P–H stretches of cyanophosphine with 4 quanta

In cyanophosphine (SMILES N#CP), take 2 P–H bonds that share their P atom, and no other motion. With Δrᵢ a bond's extension and Morse parameters a = 1.63 Å⁻¹, let xᵢ = aᵢΔrᵢ ∈ ℝ, pᵢ = −i∂/∂xᵢ and yᵢ = 1 − exp(−xᵢ). Masses, angles and B3LYP/def2-SVP force constants, rounded, give in cm⁻¹

H = 45.9(p₁² + p₂²) − 0.2p₁p₂ + 31200(y₁² + y₂²) − 120y₁y₂.

With eigenvalues E₀ ≤ E₁ ≤ … counted by multiplicity, enclose the cluster E₁₀ to E₁₄, in which the bonds share 4 quanta. All claims are about this model, not about experiment.

Bounds, including derived ones and the highest Ritz value, are rounded outwards (lower ones down, upper ones up), and the fraction paid for each cross term is rounded up. Percentages come from the printed numbers.

Uncoupled, the Morse levels are 2393.391(v + ½) − 45.9(v + ½)². In products of those states the cluster's diagonal energies are 11025.6 for |40⟩, |04⟩; 11300.5 for |31⟩, |13⟩; 11392.1 for |22⟩. Moving one quantum gives elements such as ⟨40|H|31⟩ = −8.4 and ⟨31|H|22⟩ = −10.3; for harmonic bonds 1 and 2 with a single quantum it would be −0.1·26.07 − 60/26.07 = −4.9, where 26.07 is √(31200/45.9). The eigenvalues of this block are the usual local-mode estimate, and are not bounds.

To count levels, pay for each cross term out of its two squares (2|ab| ≤ a² + b²). That leaves 0.997 of the pᵢ² terms and 0.998 of the yᵢ² terms, so H is at least a sum of Morse oscillators with levels 2387.407(v + ½) − 45.7623(v + ½)². It gives E₁₀ ≥ 10998.9, which is 26.4 too low. But it has just 15 states with at most 4 quanta, and the lowest of the others, |05⟩, proves E₁₅ ≥ 12928.6.

That is 1534 above the highest Ritz value in those 15 products, 11394.37, so Temple's inequality, with that Ritz vector's variance, gives E₁₄ ≥ 11394.34. For the other levels it would divide by spacings inside the cluster. Lehmann's method needs only the outer gap: if (H − λ)(H − 12928.6) is negative on a j-dimensional space, then E_(15−j) > λ. The table gives the distance between Lehmann's and Ritz's bounds before rounding (but with their floating-point margins), for three levels and for the widest in the cluster, which is also given relative to the cluster's spread of 369.

quanta in the basis | functions | E₀ | E₁₀ | E₁₄ | widest | widest/spread | time
≤ 4 | 15 | 8.0×10⁻⁸ | 0.0064 | 0.022 | 0.027 | 0.0073% | 20 ms
≤ 6 | 28 | 1.0×10⁻⁷ | 3.7×10⁻⁵ | 0.00029 | 0.00029 | 7.9×10⁻⁵% | 20 ms
≤ 8 | 45 | 1.3×10⁻⁷ | 1.2×10⁻⁶ | 7.1×10⁻⁶ | 7.1×10⁻⁶ | 1.9×10⁻⁶% | 30 ms
≤ 10 | 66 | 1.7×10⁻⁷ | 8.0×10⁻⁸ | 3.2×10⁻⁷ | 3.7×10⁻⁷ | 1.0×10⁻⁷% | 40 ms

The best enclosures are 2370.39666 ≤ E₀ ≤ 2370.39667 and the following. The last column is the Ritz state's weight on products with all quanta in one bond, uncertified.

level | enclosure | block's eigenvalue | which is | weight
E₁₀ | [11025.3436, 11025.3437] | 11025.34570 | too high | 1.00
E₁₁ | [11025.3513, 11025.3514] | 11025.35369 | too high | 1.00
E₁₂ | [11297.9699, 11297.9700] | 11297.97438 | too high | 0.001
E₁₃ | [11301.2288, 11301.2289] | 11301.2406 | too high | 0.0009
E₁₄ | [11394.3473, 11394.3474] | 11394.35671 | too high | 4×10⁻⁶

The same calculation encloses the lower clusters. The lowest 2 levels of a cluster span [9.2522, 9.2523] with 1 quantum, [1.2197, 1.2198] with 2, [0.097880, 0.097900] with 3 and [0.00760, 0.00780] with 4. So for these P–H bonds the span provably shrinks from 1 to 4 quanta.

Gaps and ratios use the printed bounds unless stated. Intermediate decimals and uncertified values are each rounded from full precision.